Ground state of 6 logarithmic charges on the interval (−1, 2) beside 3 fixed charges

6 classical unit charges move on the interval (−1, 2), with the pair energy −ln|x − x′|. Each also has the energy U(x) = −3 ln|x + 1| − (1/2) ln|x| − ln|x − 2|, from a charge 3 fixed at −1, a charge 1/2 fixed at 0 and a charge 1 fixed at 2. Find the lowest energy E₀, and how many charges lie on each side of 0.

Bounds, including the cost of any other n, are rounded outwards (lower ones down, upper ones up). Gaps come from the printed bounds.

With the order fixed, and the number n of charges left of 0, every term is convex, so the energy lies above its tangent plane and a stationary point is that sector's minimum. Following Stieltjes, let y = Π(x − x_i). The force on x_i from the other mobile charges is y″/(2y′), and must equal U′ = −3/(x + 1) − (1/2)/x − 1/(x − 2). So (x³ − x² − 2x)y″ + (9x² − 11x − 2)y′ vanishes at all 6 zeros of y, and is a multiple of y. The leading power fixes the factor as 84x + λ, with λ still free.

Moving 84xy to the left leaves a tridiagonal eigenvalue problem for λ:
1 ↦ −84x
x ↦ −75x² − 11x − 2
x² ↦ −64x³ − 24x² − 8x
x³ ↦ −51x⁴ − 39x³ − 18x²
x⁴ ↦ −36x⁵ − 56x⁴ − 32x³
x⁵ ↦ −19x⁶ − 75x⁵ − 50x⁴
x⁶ ↦ −96x⁶ − 72x⁵
The leading minors of λ minus this matrix, by the three-term recursion, are
λ
λ² + 11λ − 168
λ³ + 35λ² − 504λ − 4032
λ⁴ + 74λ³ − 291λ² − 36360λ + 36288
λ⁵ + 130λ⁴ + 2221λ³ − 109776λ² − 1177344λ + 8612352
λ⁶ + 205λ⁵ + 10171λ⁴ − 76401λ³ − 8886744λ² − 14240448λ + 580608000
λ⁷ + 301λ⁶ + 28483λ⁵ + 722175λ⁴ − 19259568λ³ − 717194304λ² + 824131584λ + 43956670464

The last has 7 real roots. Each gives a y with a different n, as isolating its zeros in interval arithmetic shows, so every sector is covered. Σx and E use the unrounded zeros.
λ | Σx | zeros | n | E, at least
−137.105 | −2.163 | −0.783, −0.602, −0.414, −0.241, −0.103, −0.02 | 6 | 27.4055
−96.438 | −0.023 | −0.742, −0.53, −0.32, −0.142, −0.028, 1.738 | 5 | 13.5630
−61.158 | 1.834 | −0.688, −0.439, −0.206, −0.043, 1.39, 1.819 | 4 | 4.0235
−31.568 | 3.391 | −0.619, −0.322, −0.076, 1.025, 1.526, 1.856 | 3 | −1.8818
−8.445 | 4.608 | −0.532, −0.171, 0.664, 1.179, 1.593, 1.875 | 2 | −4.7715
7.898 | 5.468 | −0.428, 0.322, 0.803, 1.255, 1.629, 1.886 | 1 | −5.356558
25.816 | 6.411 | 0.127, 0.49, 0.915, 1.322, 1.661, 1.896 | 0 | −3.9130
Each sector attains its E, so −5.356558 ≤ E₀ ≤ −5.356557, with n = 1. Any other n costs at least 0.58 more. For n = 1, y ≈ x⁶ − 5.468x⁵ + 10.59x⁴ − 7.910x³ + 0.5000x² + 1.686x − 0.4269.

Cluster bounds, for comparison. Averaging over all subsets of m charges, E is 30/(m(m − 1)) times the mean energy of a subset in the weaker field tU, with t = (m − 1)/5. The same equation gives a subset's minimum. The last column is the gap per pair, relative to the unit coupling.
m | t | best positions | minimum | factor | lower bound | gap
2 | 1/5 | −0.321, 1.738 | −0.93644 | 15 | −14.047 | 58%
3 | 2/5 | −0.372, 0.966, 1.816 | −2.00335 | 5 | −10.017 | 31%
4 | 3/5 | −0.4, 0.612, 1.35, 1.851 | −3.13979 | 5/2 | −7.850 | 17%
5 | 4/5 | −0.417, 0.428, 1.021, 1.528, 1.872 | −4.27235 | 3/2 | −6.409 | 7.0%